Searching for the best lower bound from a fixed number of operators: 6 electrons in 6 orbitals of disilene with its Si1–Si2 bond stretched to 3.50 Å

Disilene (H₄Si₂, SMILES [SiH2]=[SiH2], with its heavy atoms numbered from the left), with its Si1–Si2 bond stretched from 2.20 to 3.50 Å. Bond lengths in Å: Si2–H5, Si2–H6 1.47. We keep 6 electrons in 6 delocalized RHF/def2-SVP orbitals, named by their main parts, and freeze the other 26. Filled in the mean field: 1 = σ(Si2–H5) + σ(Si2–H6) + sp(Si2), 2 = σ(Si2–H5) − σ(Si2–H6), 3 = sp(Si2). Empty: 4 = p(Si2), 5 = σ*(Si2–H5) − σ*(Si2–H6), 6 = σ*(Si2–H5) + σ*(Si2–H6).

Let a_p and b_p remove an up and a down electron from orbital p, and E_pq = a_p†a_q + b_p†b_q. Then H = Σ h_pq E_pq + ½ Σ (pq|rs) (E_pq E_rs − δ_qr E_ps) is defined by these rounded integrals, with h_pq = h_qp and (pq|rs) = (qp|rs) = (rs|pq). Any others are set to zero. That can drop small repulsion integrals, apart from their mean field, which we add to h. With that and the rounding, this H is only a model of the active space. Energies are in millihartree.
h11 = −2388, h22 = −2166, h33 = −1868, h44 = −1810, h55 = −1613, h66 = −1657, h13 = 39, h14 = 4, h16 = −137, h25 = −14, h36 = −36, h46 = 7
(11|11) = 424, (11|22) = 411, (11|33) = 326, (11|44) = 342, (11|55) = 369, (11|66) = 413, (22|22) = 425, (22|33) = 300, (22|44) = 308, (22|55) = 369, (22|66) = 407, (33|33) = 372, (33|44) = 324, (33|55) = 334, (33|66) = 308, (44|44) = 367, (44|55) = 319, (44|66) = 325, (55|55) = 375, (55|66) = 361, (66|66) = 431
(12|12) = 140, (13|13) = 54, (14|14) = 48, (15|15) = 43, (16|16) = 65, (23|23) = 28, (24|24) = 12, (25|25) = 66, (26|26) = 72, (34|34) = 33, (35|35) = 55, (36|36) = 25, (45|45) = 15, (46|46) = 29, (56|56) = 69
(11|13) = −33, (11|16) = 29, (11|25) = −15, (11|36) = 16, (22|13) = −46, (22|16) = −9, (22|25) = −39, (22|36) = 35, (22|46) = −4, (33|13) = 41, (33|16) = 18, (33|25) = 28, (33|36) = −19, (44|13) = 23, (44|14) = −9, (44|16) = 50, (44|25) = 32, (44|34) = −6, (44|36) = −4, (55|34) = −4, (55|36) = 16, (66|13) = −47, (66|14) = 4, (66|16) = 14, (66|25) = −42, (66|36) = 26
(12|15) = −16, (12|23) = −46, (12|24) = 4, (12|26) = −72, (12|35) = 67, (12|45) = −8, (12|56) = 85, (13|16) = 10, (13|25) = 46, (13|36) = −20, (13|46) = 5, (14|25) = −5, (14|34) = 26, (14|36) = 5, (14|46) = 32, (15|23) = 27, (15|26) = 37, (15|35) = 5, (15|56) = −29, (16|25) = 40, (16|36) = −23, (23|26) = 36, (23|35) = −12, (23|56) = −37, (24|45) = 10, (24|56) = 4, (25|36) = −27, (26|35) = −37, (26|45) = 4, (26|56) = −61, (34|46) = 11, (35|45) = −5, (35|56) = 38, (45|56) = −4

E₀ is the lowest energy of this finite-basis H for 6 electrons with total spin 0. ⟨H⟩ is linear in the moments γ_pq = ⟨E_pq⟩ and Γ(pq|rs) = ⟨E_pq E_rs⟩ − δ_qr γ_ps, the spin-free one- and two-electron reduced density matrices (RDMs). As H is real, we can take the state to be real, with γ_pq = γ_qp and Γ(pq|rs) = Γ(rs|pq) = Γ(qp|sr). Minimizing ⟨H⟩ over all values of the moments that meet a chosen set of necessary conditions is a semidefinite program, and gives a lower bound (the variational 2-RDM method, or bootstrap).

Our operators are the excitations E_pq, the triplet excitations M_pq = √6 b_p†a_q, the singlet pairs S_pq = b_q a_p + b_p a_q, the triplet pairs T_pq = √6 a_q a_p, the hole pairs S† and T†, and c_p = √2 a_p and c†. The square roots only clear fractions. Averaging a state over all directions of its spin leaves γ and Γ unchanged, so we always do so, for trial states too. Then γ and Γ determine the averages of our operators' products. Normal ordering gives
⟨E_pq†E_rs⟩ = δ_pr γ_qs + Γ(qp|rs)
⟨M_pq†M_rs⟩ = 3δ_pr γ_qs − Γ(qp|rs) − 2Γ(qs|rp)
⟨S_pq†S_rs⟩ = Γ(pr|qs) + Γ(ps|qr)
For holes, add 2δ_pq w_rs + 2δ_rs w_pq − δ_ps w_rq − δ_rq w_ps to each Γ(pq|rs), where w = δ − γ.

The N-representability conditions that we impose are:
- Sum rules, two for the number of electrons and one for the total spin: Σ γ_pp = 6, Σ_r Γ(pq|rr) = 5γ_pq and Σ_r Γ(pr|rq) = −γ_pq.
- Box bounds: 0 ≤ γ_pp ≤ 2, 0 ≤ Γ(pp|qq) ≤ 4, and any other γ is within ±1 and Γ within ±2.
- ⟨A†A⟩ ≥ 0 for each single operator A above.
- The square O†O has ⟨O†O⟩ ≥ 0 for every real combination O of the operators in a chosen basis, so that their moment matrix ⟨A†B⟩ is positive semidefinite. It has a block for each type of operator, and the constant 1 counts as type E. Complete blocks give the P (S, T), Q (S†, T†) and G (E, M) conditions.

This H is small enough to diagonalize, so we do that first. To make a trial state, we take the main kets of the exact lowest state, and optimize and round their amplitudes. This trial state, which we don't normalize, gives an upper bound. In its kets, pq creates the singlet pair a_p†b_q† + a_q†b_p†, and pp creates a_p†b_p†.
ψ = 200|11 22 33⟩ − 20|11 22 44⟩ − 12|11 33 55⟩ − 11|11 22 55⟩ − 11|11 33 66⟩ + 9|13 22 44⟩ − 9|22 33 44⟩ − 8|22 33 66⟩ − 6|11 23 56⟩ + 6|12 33 56⟩ − 5|13 22 66⟩ − 5|22 33 55⟩ − 4|11 22 66⟩ + 2|11 26 35⟩ + 2|22 44 66⟩ − |12 44 56⟩ − |14 22 36⟩
Its energy is U ≈ −7951.995, and its correlation energy, counted from its first ket, is 33. The orbitals hold 1.98, 1.98, 1.96, 0.03, 0.02 and 0.02 electrons, each rounded separately. By the gap we mean U minus the lower bound, and by a gain or loss a rise or fall of the lower bound. We also solve with complete blocks beforehand, and use that bound and E₀ to judge our progress and decide when to stop.

We start with the operators that come nearest to annihilating ψ, those whose ⟨A†A⟩ in ψ is under 0.3 times its average over all states with this number and spin:
Block E: all but the constant, E11, E22, E33, E41, E42, E43, E51, E52, E53, E61, E62 and E63
Block M: all but M41, M42, M43, M51, M52, M53, M61, M62 and M63
Block S: all but S11, S12, S13, S22, S23 and S33
Block S†: all but S44†, S45†, S46†, S55†, S56† and S66†
Block T: all but T12, T13 and T23
Block T†: all but T45†, T46† and T56†
Block c: c4, c5, c6
Block c†: c1†, c2†, c3†
The bound is then −9585.

We may add 15 operators, and want the smallest gap. We first choose them greedily. At each step we look for single operators or small groups that would rule out the current minimizer, and shortlist them, mainly by cheap estimates that use ψ. We try each candidate by solving again, and keep the one that raises the bound most per operator. Those that we show or work through are picked afterwards: the winner, and a sample that favours large gains and violations. Choices are made before rounding, and ties or very near ties are broken arbitrarily. Gains, losses and computed bounds follow from the rounded gaps, so a very small gain or loss shows as zero. Moments, matrix entries, weights and other diagnostics are each rounded from unrounded values, so they can disagree in the last digits, or show as zero when small. Numbers are computed in floating point unless they are called proved. Proved bounds are rounded outwards, and the windows between them come from the printed numbers, as do percentages. By the minimizer we mean the optimal moments, taken near their analytic centre if they aren't unique.

The dual solution is a certificate: it writes ⟨H⟩ as the bound plus nonnegative terms, such as weighted squares. A term's slack is its value in ψ, so the slacks add up to the gap and show where the bound, or ψ, falls short. In a tight certificate, an operator's square can therefore have a large weight only if the operator nearly annihilates ψ. A certificate's split into squares isn't unique, so squares that we quote in different places can come from different splits.

Step 1. The gap is 1633. We try 29 candidates.
Slack in each block or other part of the certificate, leaving out any that rounds to zero: box bounds 1603, single operators 7, E 5, M 5, S 4, S† 7, T 1, T† 1.
The off-diagonal moments that lower the minimizer's energy most, relative to ψ, are Γ(16|25) = −2 (−0.06 in ψ; coefficient 80 in ⟨H⟩, counting every term with this moment), Γ(12|26) = 1 (0.00 in ψ; coefficient −144 in ⟨H⟩) and Γ(15|26) = −2 (−0.06 in ψ; coefficient 74 in ⟨H⟩).
As a check, we then solve for each operator not yet in block E, with these gains: the constant → 8; E11 → 8; E22 → 8; E33 → 8; E41 → 217; E42 → 25; E43 → 157; E51 → 247; E52 → 401; E53 → 267; E61 → 367; E62 → 419; E63 → 267.
And for each not yet in block M: M41 → 191; M42 → 36; M43 → 175; M51 → 344; M52 → 548; M53 → 285; M61 → 438; M62 → 528; M63 → 354.
And for each not yet in block S: S11 → 298; S12 → 295; S13 → 214; S22 → 290; S23 → 216; S33 → 218.
And for each not yet in block S†: S44† → 281; S45† → 2; S46† → 6; S55† → 331; S56† → 508; S66† → 408.
And for each not yet in block T: T12 → 6; T13 → 6; T23 → 4.
And for each not yet in block T†: T45† → 2; T46† → 6; T56† → 8.
And for each not yet in block c: c1 → 4; c2 → 2; c3 → 2.
The best of these is also the best of our candidates. We keep M52.

Step 2. The gap is 1085. We try 29 candidates, and show 8.
(a) The minimizer has Γ(16|16) = −2 (−0.08 in ψ; coefficient 65 in ⟨H⟩), Γ(26|26) = −2 (−0.11 in ψ; coefficient 72 in ⟨H⟩), γ11 = 1.97, γ22 = 1.98, γ66 = 0.06, Γ(11|11) = 1.95, Γ(12|12) = 0.00, Γ(22|22) = 1.97 and Γ(66|66) = 0.04. For O = S11† + S22† + S66†,
⟨O†O⟩ = [4 − 4γ11 + 2Γ(11|11)] + [4 − 4γ22 + 2Γ(22|22)] + [4 − 4γ66 + 2Γ(66|66)] + 4Γ(12|12) + 4Γ(16|16) + 4Γ(26|26) = 0.02 + 0.02 + 3.84 + 0.00 − 8.00 − 8.00 = −12.12, against 3.3 in ψ.
Adding S66† would constrain Γ(26|26), Γ(16|16), Γ(16|36), Γ(36|36) and γ16, whose box-bound terms have slack 136 + 125 + 90 + 49 + 4 = 404. It gains 392.
(b) The minimizer has Γ(16|25) = −2 (−0.06 in ψ; coefficient 80 in ⟨H⟩), γ55 = 0.01, Γ(16|61) = −0.03 and Γ(25|52) = 0.00. For O = E25 + 0.6 E61,
⟨O†O⟩ = [γ55 + Γ(25|52)] + 0.36[γ11 + Γ(16|61)] + 1.2Γ(16|25) = 0.01 + 0.70 − 2.40 = −1.69, against 0.65 in ψ.
Adding E61 would constrain Γ(16|16), Γ(16|36), Γ(16|25) and γ16, whose box-bound terms have slack 125 + 90 + 83 + 4 = 302. It gains 279.
(c) The minimizer has Γ(16|36) = 2 (0.05 in ψ; coefficient −46 in ⟨H⟩) and Γ(16|16) = −2 (−0.08 in ψ; coefficient 65 in ⟨H⟩). For A = M16, B = M36 and C = M61,
⟨A†A⟩ = 3γ66 − 2Γ(11|66) − Γ(16|61) = 0.08
⟨A†B⟩ = −2Γ(13|66) − Γ(16|63) = −0.07, ⟨B†B⟩ = 3γ66 − 2Γ(33|66) − Γ(36|63) = 0.11
⟨A†C⟩ = −3Γ(16|16) = 6, ⟨B†C⟩ = −3Γ(16|36) = −6, ⟨C†C⟩ = 3γ11 − 2Γ(11|66) − Γ(16|61) = 5.83
So O = A − B − C has ⟨O†O⟩ = −18, against 5.2 in ψ.
Adding M61 would constrain Γ(16|16), Γ(16|36), Γ(16|25), Γ(14|36) and γ16, whose box-bound terms have slack 125 + 90 + 83 + 20 + 4 = 322. It gains 232.
Gains from other candidates: M62 → 261; M63 → 152; S11 → 276; S22 → 143; S56† → 128.
We keep S66†.

Step 3. The gap is 693. We try 26 candidates.
Terms with most slack, taking at most one from each block: 55(2 + Γ(35|35)) has 104; 52(2 + Γ(14|34)) has 99; 48(2 + Γ(14|14)) has 92.
Off the diagonal, the energy is lowered most by Γ(16|25) = −2 (−0.06 in ψ; coefficient 80 in ⟨H⟩), Γ(25|36) = 2 (0.04 in ψ; coefficient −54 in ⟨H⟩), Γ(35|35) = −2 (−0.11 in ψ; coefficient 55 in ⟨H⟩) and Γ(14|34) = −2 (−0.09 in ψ; coefficient 52 in ⟨H⟩).
As a check, we then solve for each operator not yet in block E, with these gains: the constant → 0; E11 → 0; E22 → 0; E33 → 0; E41 → 207; E42 → 37; E43 → 151; E51 → 132; E52 → 124; E53 → 126; E61 → 77; E62 → 31; E63 → 51.
And for each not yet in block M: M41 → 177; M42 → 40; M43 → 165; M51 → 193; M53 → 154; M61 → 17; M62 → 122; M63 → 9.
And for each not yet in block S: S11 → 157; S12 → 90; S13 → 111; S22 → 24; S23 → 38; S33 → 158.
And for each not yet in block S†: S44† → 275; S45† → 16; S46† → 0; S55† → 198; S56† → 134.
And for each not yet in block T: T12 → 75; T13 → 0; T23 → 24.
And for each not yet in block T†: T45† → 17; T46† → 0; T56† → 82.
The best of these is also the best of our candidates. We keep S44†, which puts a singlet pair into p(Si2).

In tables, O combines the new operators, and perhaps some already in the basis, so that its square has a negative average at the minimizer.

Steps 4 to 14, showing only what we keep:
step | gap | add | O | ⟨O†O⟩ | in ψ | gain
4 | 418 | S55† | S11† + S13† + S55† | −12 | 3.8 | 198
5 | 219.6 | S56† | S23† − 0.6 S56† | −1.1 | 0.56 | 135.4
6 | 84.2 | E41 | E25 − 0.7 E41 | −1.9 | 1.0 | 38.3
7 | 45.9 | E53 | E26 − 0.4 E53 | −0.42 | 0.25 | 18.6
8 | 27.27 | E52 | E16 + 0.3 E52 | −0.19 | 0.15 | 2.87
9 | 24.40 | S22 | S55 + 0.8 S66 + 0.2 S22 | −0.062 | 0.074 | 2.80
10 | 21.60 | E62 | E35 − 0.7 E26 + 0.2 E53 − 0.1 E62 | −0.030 | 0.026 | 1.72
11 | 19.88 | E61 | E16 + E25 + 0.2 E52 + 0.2 E61 | −0.062 | 0.063 | 2.13
12 | 17.75 | S33 | S55 + 0.1 S22 + 0.1 S33 | −0.051 | 0.018 | 1.77
13 | 15.98 | S11 | S66 + 0.3 S44 + 0.1 S11 + 0.06 S22 | −0.031 | 0.020 | 1.46
14 | 14.52 | S12, S23 | S56 + 0.1 S12 − 0.1 S23 | −0.027 | 0.0054 | 2.65

With 15 operators added, the bound is −7963.87 and the gap is 11.87.

Later choices can make earlier ones redundant, so we next try swaps. We take out each of the added operators in turn, try up to 20 likely others in its place, and list the best of them. For up to seven rounds we make the best swap, unless it gains very little. After the first round, a table may show only the best swap and a random sample of the others.

Swap 1. The gap is 11.87.
Slack by part: E 3.0, M 1.9, S 2.7, S† 3.0, T 1.0, T† 0.3.
take out | gap without it | put in | gap then
E41 | 32.5 | E63 | 13.10
E52 | 13.33 | M61 | 12.64
E53 | 14.96 | S13 | 14.00
E61 | 12.97 | S13 | 12.37
E62 | 14.30 | M61 | 13.33
M52 | 12.05 | S13 | 11.50
S11 | 13.82 | M61 | 12.89
S12 | 13.83 | M61 | 12.78
S22 | 15.06 | M61 | 13.92
S23 | 13.60 | E63 | 12.88
S33 | 15.16 | E63 | 14.05
S44† | 40.1 | E43 | 19.55
S55† | 17.50 | S13 | 15.70
S56† | 16.15 | S13 | 14.84
S66† | 20.06 | S13 | 15.14
Without M52, the minimizer has Γ(14|36) = −0.14 (−0.02 in ψ; coefficient 10 in ⟨H⟩) and Γ(16|36) = 0.11 (0.05 in ψ; coefficient −46 in ⟨H⟩). For A = S46, B = S66, C = S44 and D = S13,
⟨A†A⟩ = Γ(44|66) + Γ(46|64) = 0.016
⟨A†B⟩ = 2Γ(46|66) = 0.001, ⟨B†B⟩ = 2Γ(66|66) = 0.046
⟨A†C⟩ = 2Γ(44|46) = 0.005, ⟨B†C⟩ = 2Γ(46|46) = 0.017, ⟨C†C⟩ = 2Γ(44|44) = 0.11
⟨A†D⟩ = Γ(14|36) + Γ(16|34) = −0.164, ⟨B†D⟩ = 2Γ(16|36) = 0.214, ⟨C†D⟩ = 2Γ(14|34) = −0.25, ⟨D†D⟩ = Γ(11|33) + Γ(13|31) = 1.94
So O = A − 0.9B + 0.6C + 0.3D has ⟨O†O⟩ = −0.051, against 0.092 in ψ.
We swap M52 for S13.

Swap 2. The gap is 11.50.
Terms with most slack: the square of E25 − 0.8 E36 + 0.25 E31 − 0.22 E66 + … with weight 61 has 1.2; the square of S13† − 0.73 S11† − 0.34 S22† − 0.18 S36† + … with weight 55 has 1.0.
Off the diagonal, the energy is lowered most by γ16 = 0.027 (0.000 in ψ; coefficient −274 in ⟨H⟩), Γ(15|26) = −0.15 (−0.06 in ψ; coefficient 74 in ⟨H⟩), Γ(16|16) = −0.16 (−0.08 in ψ; coefficient 65 in ⟨H⟩) and Γ(25|25) = −0.18 (−0.12 in ψ; coefficient 66 in ⟨H⟩).
take out | gap without it | put in | gap then
E41 | 16.06 | E63 | 12.69
E52 | 12.94 | M52 | 12.68
E53 | 14.25 | M52 | 14.00
E61 | 12.54 | E63 | 12.29
E62 | 13.85 | M61 | 13.53
S11 | 13.97 | E51 | 13.53
S12 | 13.86 | E63 | 13.35
S13 | 12.05 | E63 | 11.80
S22 | 15.08 | E63 | 14.47
S23 | 13.26 | E63 | 12.69
S33 | 15.15 | E63 | 14.02
S44† | 21.42 | E43 | 17.72
S55† | 16.07 | M52 | 15.70
S56† | 15.08 | M61 | 14.56
S66† | 15.31 | E63 | 14.88
These swaps would gain very little, if anything, so we stop.

A greedy search favours the blocks that it has already opened. So for each block that lacks more than 6 operators at the start, we also try filling it first, and using the others only once it stops gaining. In both stages we undo any last steps that gain little per operator. These are the operators picked, with the gap after each:
Block E first: E62 → 1214; E52 → 820; E61 → 609; E41 → 423; E53 → 296.6; E51 → 209.2; E43 → 143.5; E63 → 93.6; E42 → 73.0; E22 and E33 → 63.2; S44† → 45.4; S55† → 31.9; S66† → 24.24; S56† → 14.44.
Block M first: M52 → 1085; M62 → 824; M61 → 605; M41 → 421; M51 → 297.9; M53 → 198.6; M43 → 128.8; M63 → 70.8; M42 → 46.4; S44† and S55† → 31.3; E53 → 26.95; S66† → 23.47; E41 and E61 → 18.16.
We also try a beam search, with a tighter shortlist. It extends each basis by only its most promising candidates, and keeps the best four such bases of each size, counting those with equal gaps as one. It picks these, with the gap after each: S56† → 1125; S44†, S55† and S66† → 121.2; E53 → 78.7; E41 → 39.6; E52 → 25.62; S22 → 22.11; E62 → 20.30; S33 → 18.54; S11 → 16.46; S12 and S23 → 13.22; E61 → 12.05; S13 → 11.50.

We can also work downwards, by completing blocks and then repeatedly dropping the new operators that the certificate needs least, until few enough are left:
blocks completed | new operators | gap with them all | left after pruning | gap
all | 46 | 8.01 | E41, E52, E53, E61, E62, M61, S11, S12, S22, S23, S33, S44†, S55†, S56†, S66† | 11.90

The best choice that we kept is E41, E52, E53, E61, E62, S11, S12, S13, S22, S23, S33, S44†, S55†, S56† and S66†, with a gap of 11.50 against the greedy 11.87. It has 14 operators in common with the greedy choice.

Completing every block, which gives all of P, Q and G, would leave a gap of 8.01. Adding the T1 and T2 conditions as well, ⟨O†O + OO†⟩ ≥ 0 for every cubic O, would leave 1.087.

The sum-of-squares certificate for the conditions that we chose, rounded to rational numbers and verified in exact arithmetic, proves E₀ ≥ −7963.50. These are some of its main squares:
weight | operator | slack
184 | S56 − 0.32 S26 − 0.25 S15 + 0.09 S12 + … | 0.6
133 | S13† + 0.3 S33† + 0.24 S16† + 0.2 S25† + … | 0.7
130 | S12† − 0.53 S23† − 0.43 S26† − 0.36 S15† + … | 0.3
83 | S11† + 0.48 S22† + 0.36 S33† − 0.13 S16† + … | 0.8
74 | S66 + 0.62 S55 − 0.32 S16 − 0.29 S25 + … | 0.7
70 | E35 − 0.76 E26 + 0.49 E21 − 0.28 E15 + … | 0.6
To see why S56 and S12 go together, note that S56|12 33 56⟩ = −2 S12|11 22 33⟩. These kets have amplitudes 6 and 200 in ψ, so they cancel in S56 + 0.06 S12. Its square averages to 0.010 in ψ, against 0.017 for S56 alone.
Since S13† puts an electron into the nearly full orbital 1, it nearly annihilates ψ, and its square averages to only 0.011 there.
Since S12† puts an electron into the nearly full orbital 1, it nearly annihilates ψ, and its square averages to only 0.0071 there.

With the trial state, we have proved −7963.50 ≤ E₀ ≤ −7951.99, a window of 11.51, or 35% of ψ's correlation energy. Our earlier diagonalization gave E₀ ≈ −7953.04, so the lower bound is off by 10.46 and the upper by 1.05.